Band bottom of a tetragonal array of antidots with space group P4/mmm

A particle in the infinite continuum has H = −∇²/(4π²) + V. The cell is spanned by perpendicular vectors of lengths 1, 1 and 1.5. With centres in fractional coordinates, V = 0.6 in a ball of radius 0.29 centred at (0, 0, 0); and V = 0 elsewhere. Bound its least energy E₀.

Bounds are rounded outwards (lower ones down, upper ones up), and each term in a sum's upper bound is rounded up. Percentage widths come from the printed numbers.

The balls fill f = (4π/3)×0.29³/1.5 ≈ 0.068107 of the cell. So ⟨V⟩ ≈ 0.040864, its variance is σ² ≈ 0.02285, and 0 ≤ E₀ ≤ 0.0409. Wave vectors are listed in the reciprocal basis, so exp(2πi G·r) is periodic for integers G = (h, j, l), and |G|² = h² + j² + (4/9)l². The ground state is periodic, and every wave but the constant has kinetic energy t = |G|² ≥ 4/9. Temple's bound is ⟨V⟩ − σ²/(4/9 − ⟨V⟩) ≥ −0.0158, no better than min V. Capping all those t at 4/9 lowers H to 4/9 + V minus 4/9 times the projector on the constant. So E is a lower bound if 4/9 + V − E is positive, with harmonic mean at least 4/9. At E = 0.0176 that mean is 1/(0.068107/(4/9 + 0.5824) + 0.931893/(4/9 − 0.0176)) ≈ 0.44454.

The Fourier coefficients are V(G) = V f F S, where F = 3(sin x − x cos x)/x³ at x = 2π|G| × radius, and S is the mean of exp(−2πi G·r) over the centres. Let w sum |V(G)|² over a set of equivalent G, so that by Parseval the w total σ². Off the constant, H ≥ t, so by the Schur complement any E below 4/9 with Σ w/(t − E) ≤ ⟨V⟩ − E is a lower bound. Try E = 0.0239, with F and w calculated from unrounded values:

G | count | t | x | F | S | w | w/(t − 0.0239) ≤
(0, 0, 1) | 2 | 4/9 | 1.21 | 0.860 | 1 | 0.002470 | 0.00588
(1, 0, 0) | 4 | 1 | 1.82 | 0.705 | 1 | 0.003320 | 0.00341
(1, 0, 1) | 8 | 13/9 | 2.19 | 0.596 | 1 | 0.004740 | 0.00334
(0, 0, 2) | 2 | 16/9 | 2.43 | 0.521 | 1 | 0.000908 | 0.00052
(1, 1, 0) | 4 | 2 | 2.58 | 0.475 | 1 | 0.001510 | 0.00077
(1, 1, 1) | 8 | 22/9 | 2.85 | 0.391 | 1 | 0.002046 | 0.00085
(1, 0, 2) | 8 | 25/9 | 3.04 | 0.335 | 1 | 0.001497 | 0.00055
(1, 1, 2) | 8 | 34/9 | 3.54 | 0.194 | 1 | 0.000503 | 0.00014

The remaining 0.00586, or 26% of σ², has t ≥ 4 and adds at most 0.00148. The total, 0.01694, is under ⟨V⟩ − E ≥ 0.01696, so E₀ ≥ 0.0239, which beats 0.0176.

Now keep all waves below t = Λ, and write [g] for a function's matrix in them. Schur's bound subtracts ([V²] − [V]²)/(Λ − E) from [V]. Capping the kinetic energy at Λ replaces [V] by [1/(Λ + V − E)]⁻¹ − Λ + E, since a positive g is at least [1/g]⁻¹. Either way, E is a lower bound if t plus that matrix has no eigenvalue below E.

waves | Λ | Ritz (upper) | Schur | capped | width/(⟨V⟩ − E₀) | time
1 | 4/9 | 0.041 | −0.010 | 0.017 | 212% | 4 ms
17 | 2 | 0.0310 | 0.0274 | 0.0279 | 27% | 6 ms
45 | 4 | 0.02976 | 0.02883 | 0.02890 | 7.6% | 9 ms
145 | 76/9 | 0.02969 | 0.02929 | 0.02930 | 3.4% | 28 ms
375 | 16 | 0.02957 | 0.02944 | 0.02944 | 1.1% | 0.2 s
1009 | 265/9 | 0.029544 | 0.029494 | 0.029494 | 0.44% | 2.8 s

So 0.029494 ≤ E₀ ≤ 0.029544. The table's percentages take ⟨V⟩ − E₀ as 0.01132. From 145 waves on, the width falls about as Λ^−1.6. The Ritz state has kinetic energy 0.0083, and 3.5% of its weight in the balls, which fill 6.8%.

Second-order perturbation theory has Σw/t ≈ 0.00556 + 0.00332 + 0.00328 + 0.00051 + 0.00076 + 0.00084 + 0.00054 + 0.00013, plus at most 0.00147. Its energy, in [0.0244, 0.0260], is provably too low.

At other strengths:

V scaled by | ⟨V⟩ | capped, one wave | E₀ from 375 waves
−1 | −0.0409 | −0.2334 | [−0.06360, −0.06324]
0.25 | 0.0102 | 0.0077 | [0.00932, 0.00934]
1 | 0.0409 | 0.0176 | [0.02944, 0.02957]
4 | 0.1635 | 0.0257 | [0.06347, 0.06435]